Contact forces on a line: energy bounds for AAABC with masses 4 : 2 : 1

Particles on a continuous line, at zero total momentum, have H = Σpᵢ²/2mᵢ − Σgᵢⱼ δ(xᵢ − xⱼ), with ħ = 1, masses m_A = 4, m_B = 2 and m_C = 1, and couplings g_AA = 0, g_AB = 1, g_AC = 2 and g_BC = 2. Like particles are bosons. Bound the bottom E of the spectrum of AAABC, and test its stability.

Bounds given as decimals are rounded outwards (lower ones down, upper ones up), and decimal values of ε down. Percentages come from the printed numbers.

Pairs. If the kinetic energy is shared out as Σaᵢⱼpᵢⱼ², with pᵢⱼ conjugate to xᵢ − xⱼ, each attractive pair contributes at least −g²/4a. With μ the reduced mass, the naive a = 1/(8μ) drops the pairs' overall motion, and Hall and Post's a = (mᵢ + mⱼ)/(2μΣm) does not. Their optimized version also mixes spectators' momenta into each pᵢⱼ (particles are numbered alphabetically). Percentages are gaps to the best upper bound, relative to its size.
The attractive pairs AB, AC and BC get a = (3/32, 5/32, 3/16) and E ≥ 3 × (−8/3) + 3 × (−32/5) − 16/3 = −488/15 (136%), or a = (3/20, 5/24, 3/20) and E ≥ 3 × (−5/3) + 3 × (−24/5) − 20/3 = −391/15 (89%). With p₁₄ = (p₁ − p₄)/2 − (1/50)(p₂ + p₃) + (1/50)p₅, p₁₅ = (p₁ − p₅)/2 + (1/26)p₄ and p₄₅ = (p₄ − p₅)/2 + (1/54)(p₁ + p₂ + p₃), the shares can be a = (0.15417, 0.33236, 0.33583), rounded down, and E ≥ −16.87 (23%).

Orderings. Cut space into the orderings of the particles, and split each contact's g into shares y and y′ for the two orderings that meet there. In one ordering, give the particles numbers u that step up by y from left to right. Completing the squares |∂ᵢΨ + 2mᵢuᵢΨ|², with Σmu shifted to 0, absorbs those shares and leaves the energy ε = −2[Σmu² − (Σmu)²/Σm], so E ≥ min ε. One choice is y = g/2. Another is Barta's, 2mᵢuᵢ = −∂ᵢ ln ψ for ψ = exp(−Σκᵢⱼ|xᵢ − xⱼ|) with κ = μg, and then ε is ψ's local energy. Mirror images are counted together.
Here κ = 0 (AA), 4/3 (AB), 8/5 (AC) and 4/3 (BC).
ordering | ε for y = g/2 | 2mu from ψ | its ε
AAABC | −14/3 | −44/15, −44/15, −44/15, 8/3, 92/15 | −1786/75
AAACB | −44/3 | −44/15, −44/15, −44/15, 52/15, 16/3 | −1226/75
AABAC | −157/15 | −44/15, −44/15, 0, −4/15, 92/15 | −20.97
AABCA | −104/3 | −44/15, −44/15, 0, 44/15, 44/15 | −7.53
AACAB | −493/15 | −44/15, −44/15, 4/15, 4/15, 16/3 | −698/75
AACBA | −38 | −44/15, −44/15, 4/15, 8/3, 44/15 | −126/25
ABAAC | −133/15 | −44/15, −8/3, −4/15, −4/15, 92/15 | −542/25
ABACA | −613/15 | −44/15, −8/3, −4/15, 44/15, 44/15 | −206/25
ACAAB | −397/15 | −44/15, −44/15, 4/15, 4/15, 16/3 | −938/75
BAAAC | −3 | −16/3, −4/15, −4/15, −4/15, 92/15 | −1946/75
Halving is limited by ABACA, where u = (0, 1/2, 1, 2, 3) and E ≥ −2[89/2 − 19²/15] = −613/15 (197%). Barta's choice is limited by BAAAC, and gives E ≥ −1946/75 (89%).

Best shares. Maximizing min ε, with y + y′ ≥ g at each contact, is a convex problem, whose solution is rounded here. The last column compares its multipliers with the orderings' probabilities in the best one-term trial state, each rounded so that they add up to 1.
ordering | y | ε | probability
AAABC | 0, 0, 0.79, 1.9 | −14.54 | 0.112 / 0.085
AAACB | 0, 0, 1.67, 0.1 | −14.50 | 0.095 / 0.083
AABAC | 0, 0.4, 0.21, 2.21 | −14.63 | 0.119 / 0.100
AABCA | 0, 0.4, 1.3, −0.21 | −14.64 | 0.078 / 0.111
AACAB | 0, 0.65, 0.33, 1 | −14.51 | 0.089 / 0.098
AACBA | 0, 0.76, 0.7, 0 | −14.66 | 0.076 / 0.110
ABAAC | 0.02, 0.6, 0, 2.27 | −14.56 | 0.123 / 0.104
ABACA | −0.01, 0.6, 1.24, −0.27 | −14.51 | 0.084 / 0.115
ACAAB | −0.32, 1.35, 0, 1.01 | −14.63 | 0.094 / 0.102
BAAAC | 0.98, 0, 0, 2.32 | −14.59 | 0.130 / 0.092
So E ≥ −14.66, and with six decimals in y, E ≥ −14.58 (6.0%, 0.1 s).

Upper bounds. The state exp(−Σ c × gap between neighbours) is continuous if each rate c depends only on the two groups that the gap separates, and an ordering then has weight Π1/c, as does its mirror image.
Barta's ψ has c = 44/15 (A|AABC), 16/3 (B|AAAC), 92/15 (C|AAAB), 88/15 (AA|ABC), 28/5 (AB|AAC), 88/15 (AC|AAB) and 44/5 (BC|AAA), and the weighted mean of its unrounded ε gives E ≤ −12.22. Rates (4.6, 5.2, 5.1, 7.3, 7, 7, 8.2) give −13.58, and a sum of six such terms gives −13.76 (10 s).

Result. The same method bounds the fragments, whose energies are the break-up thresholds. For the whole cluster, −14.58 ≤ E ≤ −13.76. The thresholds obey E(AABC) ≥ −9.40, E(AAAC) ≥ −6.88, E(ABC) + E(AA) ≥ −4.89 and E(AAC) + E(AB) ≥ −4.67, and the rest are no lower than the last, so AAABC is stable by at least 4.3.